Order of two Bloch levels at k = (0, 0, 1/2) in a monoclinic lattice with space group P2/m

A particle in the infinite continuum has H = −∇² + V, with

V = 0.6 C₁ + 0.5 C₂ − 0.6 C₃
C₁ = cos x
C₂ = cos z
C₃ = cos y cos z

The coordinates are the phases bᵢ·r of the cell's reciprocal basis, so ∇² = ∂x² + 0.5∂x∂z + 0.75∂y² + 2∂z², with energies in units of ħ²b₁²/2m. Reciprocal vectors G = (h, j, l) have integer entries, and |G|² = h² + 0.5hl + 0.75j² + 2l².

At Bloch vector k = (0, 0, 1/2), sector A is even under (x, y, z) → (−x, y, −z) and (x, −y, z). Sector B is even under (x, −y, z), and odd under (−x, −y, −z). Bound their lowest levels, E_A and E_B, and Δ = E_B − E_A.

Bounds are rounded outwards (lower ones down, upper ones up). Percentages, and bounds on Δ for this V, come from the printed numbers.

Term by term, V ≥ v = −(0.6×1 + 0.5×1 + 0.6×1) = −1.7.

Sector A has symmetrized waves of kinetic energy 0.5, 1.25, 1.25, …, of which ten are needed.

function | kinetic energy t | mean square
f₁ = cos(z/2) | 0.5 | 1/2
f₂ = cos(x − z/2) | 1.25 | 1/2
f₃ = cos y cos(z/2) | 1.25 | 1/4
f₄ = cos(x + z/2) | 1.75 | 1/2
f₅ = cos(x + z/2) cos y | 2.5 | 1/4
f₆ = cos(2x − z/2) | 4 | 1/2
f₇ = cos(3z/2) | 4.5 | 1/2
f₈ = cos(x − 3z/2) | 4.75 | 1/2
f₉ = cos y cos(3z/2) | 5.25 | 1/4
f₁₀ = cos(x − 3z/2) cos y | 5.5 | 1/4

C₁f₁ = (1/2) f₂ + (1/2) f₄
C₂f₁ = (1/2) f₁ + (1/2) f₇
C₃f₁ = (1/2) f₃ + (1/2) f₉
Vf₁ = 0.25 f₁ + 0.3 f₂ − 0.3 f₃ + 0.3 f₄ + 0.25 f₇ − 0.3 f₉
C₁f₂ = (1/2) f₁ + (1/2) f₆
C₂f₂ = (1/2) f₄ + (1/2) f₈
C₃f₂ = (1/2) f₅ + (1/2) f₁₀
Vf₂ = 0.3 f₁ + 0.25 f₄ − 0.3 f₅ + 0.3 f₆ + 0.25 f₈ − 0.3 f₁₀

So f₁ has energy θ = 0.5 + 0.25 = 0.75, and squared couplings (after normalization) w₂ = 0.3² = 0.09, w₃ = 0.3²/2 = 0.045, w₄ = 0.3² = 0.09, w₇ = 0.25² = 0.0625 and w₉ = 0.3²/2 = 0.045. Orthogonal to f₁ and f₂, H ≥ t + v ≥ 1.25 − 1.7 = −0.45. So E = −0.5 is a lower bound if the Schur complement of H − E on f₁ and f₂ is nonnegative. Each other function lowers that by at most the product of its couplings over t + v − E, which leaves 1/2 × [[a, b], [b, c]], with
a = 1.25 − 0.045/0.05 − 0.09/0.55 − 0.0625/3.3 − 0.045/4.05 ≥ 0.156
c = 1.75 − 0.0625/0.55 − 0.045/1.3 − 0.09/2.8 − 0.0625/3.55 − 0.045/4.3 ≥ 1.541
|b| = |0.3 − 0.075/0.55| ≤ 0.164
As a > 0 and ac ≥ b², E_A ≥ −0.5. From above, f₁ + u f₂ has energy (0.75 + 0.6 u + 1.25 u²)/(1 + u²), and u = −0.47 gives E_A ≤ 0.61.

Sector B starts at t = 0.5, 1.25, 1.25, …, of which ten are needed.

function | t | mean square
g₁ = sin(z/2) | 0.5 | 1/2
g₂ = sin(x − z/2) | 1.25 | 1/2
g₃ = cos y sin(z/2) | 1.25 | 1/4
g₄ = sin(x + z/2) | 1.75 | 1/2
g₅ = sin(x + z/2) cos y | 2.5 | 1/4
g₆ = sin(2x − z/2) | 4 | 1/2
g₇ = sin(3z/2) | 4.5 | 1/2
g₈ = sin(x − 3z/2) | 4.75 | 1/2
g₉ = cos y sin(3z/2) | 5.25 | 1/4
g₁₀ = sin(x − 3z/2) cos y | 5.5 | 1/4

C₁g₁ = −(1/2) g₂ + (1/2) g₄
C₂g₁ = −(1/2) g₁ + (1/2) g₇
C₃g₁ = −(1/2) g₃ + (1/2) g₉
Vg₁ = −0.25 g₁ − 0.3 g₂ + 0.3 g₃ + 0.3 g₄ + 0.25 g₇ − 0.3 g₉
C₁g₂ = −(1/2) g₁ + (1/2) g₆
C₂g₂ = (1/2) g₄ + (1/2) g₈
C₃g₂ = (1/2) g₅ + (1/2) g₁₀
Vg₂ = −0.3 g₁ + 0.25 g₄ − 0.3 g₅ + 0.3 g₆ + 0.25 g₈ − 0.3 g₁₀

Here θ = 0.5 − 0.25 = 0.25, and w₂ = 0.3² = 0.09, w₃ = 0.3²/2 = 0.045, w₄ = 0.3² = 0.09, w₇ = 0.25² = 0.0625 and w₉ = 0.3²/2 = 0.045. Keeping g₁ and g₂, with E = −0.542 below 1.25 − 1.7:
a = 0.792 − 0.045/0.092 − 0.09/0.592 − 0.0625/3.342 − 0.045/4.092 ≥ 0.1211
c = 1.792 − 0.0625/0.592 − 0.045/1.342 − 0.09/2.842 − 0.0625/3.592 − 0.045/4.342 ≥ 1.5934
|b| = |−0.3 − 0.075/0.592| ≤ 0.4267
As a > 0 and ac ≥ b², E_B ≥ −0.542. From above, g₁ + u g₂ has energy (0.25 − 0.6 u + 1.25 u²)/(1 + u²), and u = 0.28 gives E_B ≤ 0.167.

So far −1.152 ≤ Δ ≤ 0.667, which leaves the order open. Now let P project on a sector's n functions of least kinetic energy, listed above or not. Ritz's upper bound ignores the rest. Schur's lower bound keeps the couplings to them, but lowers V to −1.7 among them. Aronszajn's lowers W = V + 1.7 ≥ 0 to WP(PWP)⁻¹PW, and also bounds the second level, which Temple's inequality needs.

sector | n | Ritz (upper) | Schur | Aronszajn | Temple | (upper − best lower)/splitting | time
A | 1 | 0.75 | −0.57 | −0.50 | no bound | 243% | 4 ms
A | 3 | 0.57 | −0.09 | −0.02 | no bound | 115% | 4 ms
A | 7 | 0.528 | 0.496 | 0.498 | 0.383 | 5.8% | 4 ms
A | 16 | 0.5099 | 0.5088 | 0.5088 | 0.5008 | 0.21% | 5 ms
A | 36 | 0.509153 | 0.509077 | 0.509078 | 0.507724 | 0.015% | 7 ms
A | 81 | 0.50908612 | 0.50908603 | 0.50908603 | 0.50908293 | 1.8×10⁻⁵% | 14 ms
B | 1 | 0.25 | −0.64 | −0.54 | no bound | 154% | 4 ms
B | 3 | 0.12 | −0.31 | −0.23 | −2.84 | 68% | 4 ms
B | 7 | 0.034 | −0.023 | −0.018 | −0.179 | 10% | 4 ms
B | 16 | −0.0023 | −0.0057 | −0.0055 | −0.0220 | 0.62% | 5 ms
B | 36 | −0.00468 | −0.00485 | −0.00484 | −0.00675 | 0.031% | 7 ms
B | 81 | −0.00482584 | −0.00482605 | −0.00482605 | −0.00483077 | 4.1×10⁻⁵% | 15 ms

Hence −0.51391217 ≤ Δ ≤ −0.51391187, and B is lower. Among all the levels at this k (uncertified), E_A is band 2 and E_B is band 1.

First-order perturbation theory gives Δ = −0.5. Second order gives 0.75 − 0.135/0.75 − 0.09/1.25 − 0.0625/4 − 0.045/4.75 ≈ 0.473 for A, which is provably too low, by about 7.0% of |Δ|. For B it gives 0.25 − 0.135/0.75 − 0.09/1.25 − 0.0625/4 − 0.045/4.75 ≈ −0.027, which is provably too low, by about 4.3% of |Δ|.

By Hellmann–Feynman, ⟨C⟩ is a level's slope in that term's amplitude. The means in the converged states are uncertified, and the last column is proved.

term | mean in f₁ | in state A | in g₁ | in state B | Δ without the term
C₁ | 0 | −0.49 | 0 | −0.48 | [−0.522, −0.521]
C₂ | 1/2 | 0.44 | −1/2 | −0.58 | [−0.000001, 0.000001]
C₃ | 0 | 0.17 | 0 | 0.24 | [−0.490, −0.489]